Is there a gap in a qutrit chain with the moves 01 ↔ 02, 10 ↔ 20 and 11 ↔ 21?

Each site of an infinite chain has the states |0⟩, |1⟩, |2⟩, and H = Σhᵢ, where hᵢ acts on 2 consecutive sites as P₁ + P₂ + P₃ + (1/2)P₄, with orthogonal projectors on
P₁: 2|01⟩ − 3|02⟩
P₂: |10⟩ − 3|20⟩
P₃: 3|11⟩ − 2|21⟩
P₄: the span of |12⟩, |22⟩
Bound Δ, the infimum of the positive spectrum over all finite defects and domain walls between zero-energy states.

All bounds are rounded outwards (lower ones down, upper ones up). The percentage width comes from the printed bounds, as does the percentage after “at least”, which is rounded down.

The moves conserve the count N(1) + N(2). Up to period 3, the repeating pattern on which no term acts is 0.

Upper bounds. H maps a finite defect in such patterns only to other shapes and positions of it, and any positive level among these is at least Δ. A search of hundreds of defects for low levels gave these examples:
- …000 11 000…, …000 21 000…, …000 12 000… and …000 22 000… form a closed class, which stays in place. On it 130H = [[143,−120,−39,0], [−120,143,0,−39], [−39,0,222,−60], [0,−39,−60,272]]. Here the lowest level is at most 0.1084.
- …000 101 000…, …000 201 000…, …000 102 000… and …000 202 000… form a closed class, which stays in place. On it 130H = [[106,−99,−99,0], [−99,260,0,−99], [−99,0,260,−99], [0,−99,−99,414]]. Here the lowest level is (130 − 11√130)/65 ≤ 0.07048.
- …000 1 000… and …000 2 000… form a closed class, which stays in place. On it 130H = [[53,−99], [−99,207]]. Here the lowest level is (130 − 11√130)/130 ≤ 0.0352362.

On 3 sites, h₁+h₂ splits the strings on which it acts into connected classes:
001 002 (and 1 more with this spectrum): [[4,−6], [−6,9]]/13, eigenvalues 0, 1
010 020: [[53,−99], [−99,207]]/130, characteristic polynomial 130x² − 260x + 9, eigenvalues 0.0352, 1.96
011 021: [[13,−12], [−12,13]]/13, eigenvalues 1/13, 25/13
012 022 (and 1 more with this spectrum): [[21,−12], [−12,31]]/26, eigenvalues 1/2, 3/2
101 102 201 202: [[53,−60,−39,0], [−60,103,0,−39], [−39,0,157,−60], [0,−39,−60,207]]/130, eigenvalues 0, 1 (×2), 2
110 120 210 220: [[103,−39,−60,0], [−39,182,0,0], [−60,0,53,−39], [0,0,−39,182]]/130, characteristic polynomial (20x² − 30x + 1)(20x² − 50x + 29), eigenvalues (15 − √205)/20, (25 − 3√5)/20, (15 + √205)/20, (25 + 3√5)/20
111 121 211 221: [[36,−12,−12,0], [−12,21,0,0], [−12,0,26,−12], [0,0,−12,21]]/26, characteristic polynomial (26x² − 39x + 9)(26x² − 65x + 30), eigenvalues (39 − 3√65)/52, (65 − √1105)/52, (39 + 3√65)/52, (65 + √1105)/52
122 (and 1 more with this spectrum): 1

A short certificate, checked exactly, is M = {h₁,h₂} + ΣᵢΣ_P aᵢ(P) g(P) Pᵢ ≥ 0, where h = Σg(P) P:
projector | g | a₁, a₂ | g − Σa
P₁ | 1 | 0.965, 0.002 | 0.033
P₂ | 1 | 0.001, 0.966 | 0.033
P₃ | 1 | 0, 0.967 | 0.033
P₄ | 1/2 | 0.466, 0.001 | 0.033
The anticommutators have total weight 1 at distance 1, as in H², and farther terms commute and have products ≥ 0. So the translates of M add up to at most H² − 0.033H, and Δ ≥ 0.033. On each class of connected states on which a term acts, M is
001 002: [[4,−6], [−6,9]]/6500, eigenvalues 0, 1/500
010 020: eigenvalues 0.0000259, 3.79
011 021: eigenvalues 0.00330, 3.63
012 022: eigenvalues 1/2000, 1.97
100 200: [[1,−3], [−3,9]]/10000, eigenvalues 0, 1/1000
101 102 201 202: eigenvalues 0, 1/1000, 1/500, 2.00
110 120 210 220: eigenvalues 3.72×10⁻⁶, 0.0205, 2.10, 2.28
111 121 211 221: eigenvalues 0.0715, 0.155, 1.44, 2.74
112 212: eigenvalues 1/2000, 1.00
122 (and 1 more with this spectrum): 1467/2000

Lower bounds. Let εₘ be the least nonzero level of m consecutive terms with open ends. Terms more than 1 apart commute, so their products are ≥ 0, and ‖h‖ ≤ 1. Squaring the block and adding its translates, as Knabe did, then gives Δ ≥ (mεₘ − 1)/(m − 1), which no length below makes positive. More flexibly, a semidefinite program makes Σᵢⱼhᵢhⱼ/(m − |i − j|) − γΣhᵢ/m + Y⊗1 − 1⊗Y ≥ 0 on the block, where Y acts on the excited states of m − 1 terms, within each class of strings that they connect. Over all translates Y cancels and only distant products are missing, so H² ≥ γH and Δ ≥ γ.
m | largest matrix | εₘ ≥ | in the class of | unknowns in Y | γ | seconds
2 | 4 | 0.0341 | 110 | 5 | 0.0352361 | 0.04
3 | 8 | 0.0341 | 1100 | – | not run | 0.01
4 | 16 | 0.0341 | 11000 | – | not run | 0.03
5 | 32 | 0.0341 | 110000 | – | not run | 0.08
6 | 64 | 0.0341 | 1100000 | – | not run | 0.2
7 | 128 | 0.0341 | 11000000 | – | not run | 0.6

What mattered at m = 2. Each version of that inequality is limited by a worst block state (uncertified), whose products at distance 0, 1, … add up to about the best γ, in units of its energy.
version | % of its energy in the leading parts of h | products by distance | γ
Y = 0 | P₁: 50, P₂: 50 | 1.000, −1.930 | none
full | P₁: 50, P₂: 50 | 1.0000, −0.9648 | 0.0352361

So 0.0352361 ≤ Δ ≤ 0.0352362, a width of under 0.001% of the upper bound. The level ε₇ ≤ 0.0342, with 67, 33, ≈0, ≈0, ≈0, ≈0, ≈0% of its energy on successive terms (averaged over its degenerate states), lies at least 2.9% below Δ: the ends put it inside the bulk gap.